The saturation field of the Hubbard model with exchange on a two-dimensional net with 7-rings, 8-rings and four sites per cell

Spin-½ electrons move on an infinite two-dimensional lattice with sites A, B, C and D in each cell. Each cell's bonds, with the far end's cell offset in brackets, are of four types:
  α: A–C, D–A(1,0)
  β: B–C, B–D
  γ: C–D(1,0)
  δ: D–C(1,1)
Coordination numbers are 2 for A and B, and 4 for C and D.

  H = Σ_bonds [−t T_ij + J S_i·S_j] + Σ_sites U d_i,

with T_ij = Σ_σ (c†_iσ c_jσ + h.c.), n_i = n_i↑ + n_i↓, d_i = n_i↑ n_i↓ and S_i the spin at i. Here t = 1, J = 1 and U = 6. There is n = 1 electron per site. A field adds −ω times the total Sᶻ. What is the least ω = ω_c at which the state with all spins up is a ground state?

Bounds are rounded outwards (lower ones down, upper ones up), and Lanczos's values of Δ up. Percentages come from the printed bounds.

A lower bound on ω_c. The polarized state cannot hop, and is an eigenstate of H with energy 0.375 per site. If one flipped spin changes H by Δ, a dilute gas of them wins for ω < −Δ. Apply −S⁻_B + 2 S⁻_C + 2 S⁻_D, summed over the cells R with phase exp(ik·R) at k = (π, 0). Lanczos's recursion from this state has the diagonal elements −29/9, 83999/18801, ≈4.3080, ≈4.2190, ≈4.0596 and squared couplings 2089/162, ≈9.6656, ≈8.8136, ≈9.4171. Numbers marked ≈ are rounded from exact fractions, which the later steps use. Two vectors give Δ ≤ −4.6383, and further ones −4.7946, −4.8149 and −4.8179.
A larger basis has every configuration, up to translation, that H reaches in a few steps from a flip within one site. With 104 of them, the lowest Δ is about −4.543 at k = (0, 0), −4.300 at (0, π/2), −4.002 at (0, π), −4.940 at (π/2, π), −4.323 at (2π/3, −2π/3), −4.816 at (π, 0), −4.475 at (π, π/2) and −3.677 at (π, π). At k = (π/2, π), the best of 144 values scanned, the proved bounds are:
steps | configurations | ω_c is at least
1 | 16 | 4.7667
2 | 44 | 4.9213
3 | 104 | 4.9403
4 | 198 | 4.9431
6 | 474 | 4.9435
Going on to 860 configurations adds nothing at this precision.
The flip can also fall apart. A hole at k = (π/2, π) changes H by at most −3.9008, and a distant down electron at k = (0, 0) by at most 1.8916, so ω_c ≥ 2.0092, which is no better.

An upper bound. Spread the terms of one cell of H − ωSᶻ − μ Σ n_i over equivalent places in a cluster operator h, or in several (I, II, …). The whole is then a positive sum of symmetric copies of these, so if all spins up is lowest in each, it is an exact ground state. The table has the least ω for which this was proved, with each type of term's total shared equally and with the shares optimized. In equal sharing, each of several clusters counts once for every symmetric copy that it has per cell. The equivalent sites are C ~ D. Sites are named by position, so B10 is site B of cell (1,0).
row | sites | bonds | equal weights | optimized | excess over 4.9435 | seconds
(a) | B00 C00; A00 C00; C00 D10; D00 C11 | 1β; 1α; 1γ; 1δ | 8.679 | 6.743 | 36% | 0.2
(b) | A00 B00 C00; C00 D10 C21 | 1α 1β; 1γ 1δ | 9.100 | 6.275 | 27% | 0.2
(c) | A00 B00 C00 D10; B00 C00 D00 C11 | 1α 1β 1γ; 2β 1δ | 9.928 | 6.054 | 22% | 0.5
(d) | C00 B10 D10 A20 C21 | 1α 1β 1γ 1δ | 9.262 | 5.677 | 15% | 0.2
(e) | B00 C00 D00 A10 D10 C11 | 1α 2β 1γ 1δ | 8.514 | 5.978 | 21% | 0.9
(f) | C00 B10 C10 D10 A20 C21 | 1α 2β 1γ 1δ | 9.992 | 5.523 | 12% | 0.8
(g) | A00 B00 C00 D00 A10 D10 C11 | 2α 2β 1γ 1δ | 6.812 | 5.890 | 19% | 3
(h) | C00 B10 C10 D10 A20 C20 C21 | 2α 2β 1γ 1δ | 9.940 | 5.383 | 8.9% | 4

Row (a), with sites numbered from 1 as listed, has bonds β 12 in I, α 12 in II, γ 12 in III and δ 12 in IV. At ω = 6.75 and μ = 3.041, take
  h on I = −2 T_12 + 2 S_1·S_2 + 6 d_1 − 0.609 d_2 − 3.041 n_1 + 0.263 n_2 − 6.75 Sᶻ_1 − 3.105 Sᶻ_2.
  h on II = −2 T_12 + 2 S_1·S_2 + 6 d_1 − 0.609 d_2 − 3.041 n_1 + 0.263 n_2 − 6.75 Sᶻ_1 − 3.105 Sᶻ_2.
  h on III = −T_12 + S_1·S_2 + 6.609(d_1 + d_2)/2 − 3.304(n_1 + n_2)/2 − 3.645(Sᶻ_1 + Sᶻ_2)/2.
  h on IV = −T_12 + S_1·S_2 + 6.609(d_1 + d_2)/2 − 3.304(n_1 + n_2)/2 − 3.645(Sᶻ_1 + Sᶻ_2)/2.
All spins up has −7.2055, −7.2055, −4.8765 and −4.8765. With Sᶻ lower by ½, 1, 3/2, … the lowest levels exceed that by about 0.02, 0.005, 6.06, 9.86 on I; 0.02, 0.005, 6.06, 9.86 on II; 1.31, 0.002, 3.14, 3.65 on III; 1.31, 0.002, 3.14, 3.65 on IV. So ω_c ≤ 6.75. The table's 6.743 has a separate certificate, not shown, with less rounded coefficients.

Row (b) has bonds α 13, β 23 in I and γ 12, δ 23 in II. At ω = 6.28 and μ = 3.077, take
  h on I = −2 T_13 − 2 T_23 + 2 S_1·S_3 + 2 S_2·S_3 + 6 d_1 + 6 d_2 + 1.959 d_3 − 3.077 n_1 − 3.077 n_2 − 1.057 n_3 − 6.28 Sᶻ_1 − 6.28 Sᶻ_2 − 5.734 Sᶻ_3.
  h on II = −T_12 − T_23 + S_1·S_2 + S_2·S_3 + 0.796 d_1 + 8.449 d_2 + 0.796 d_3 − 0.423 n_1 − 4.25 n_2 − 0.424 n_3 − 1.707 Sᶻ_1 − 3.412 Sᶻ_2 − 1.707 Sᶻ_3.
All spins up has −15.358 and −8.01. The levels exceed that by about 1.01, 0.004, 5.11, 6.41, 13.41, 18.29 on I; 0.56, 0.003, 1.04, 1.36, 5.49, 6.83 on II. So ω_c ≤ 6.28. The table's 6.275 has a separate certificate.

Row (d) has bonds α 34, β 23, γ 13, δ 35. At ω = 5.68 and μ = 3.002, take
  h = −2 T_34 − 2 T_23 − T_13 − T_35 + 2 S_3·S_4 + 2 S_2·S_3 + S_1·S_3 + S_3·S_5 + 6 d_4 + 6 d_2 + 0.404 d_1 + 11.193 d_3 + 0.403 d_5 − 3.002 n_4 − 3.002 n_2 − 0.203 n_1 − 5.598 n_3 − 0.203 n_5 − 5.68 Sᶻ_4 − 5.68 Sᶻ_2 − 1.659 Sᶻ_1 − 8.042 Sᶻ_3 − 1.659 Sᶻ_5.
All spins up has −21.868. The levels exceed that by about 0.45, 0.002, 0.89, 1.33, 3.65, 4.29, 8.70, 9.16, 19.35, 22.72. So ω_c ≤ 5.68. The table's 5.677 has a separate certificate.

Row (h) is best, and equal weights reach only 6.812. Result: 4.9435 ≤ ω_c ≤ 5.383. So no larger complex can lie more than 0.4395 per flip below the best of the trial states. The upper bound comes from row (h), by a separate certificate that is not shown.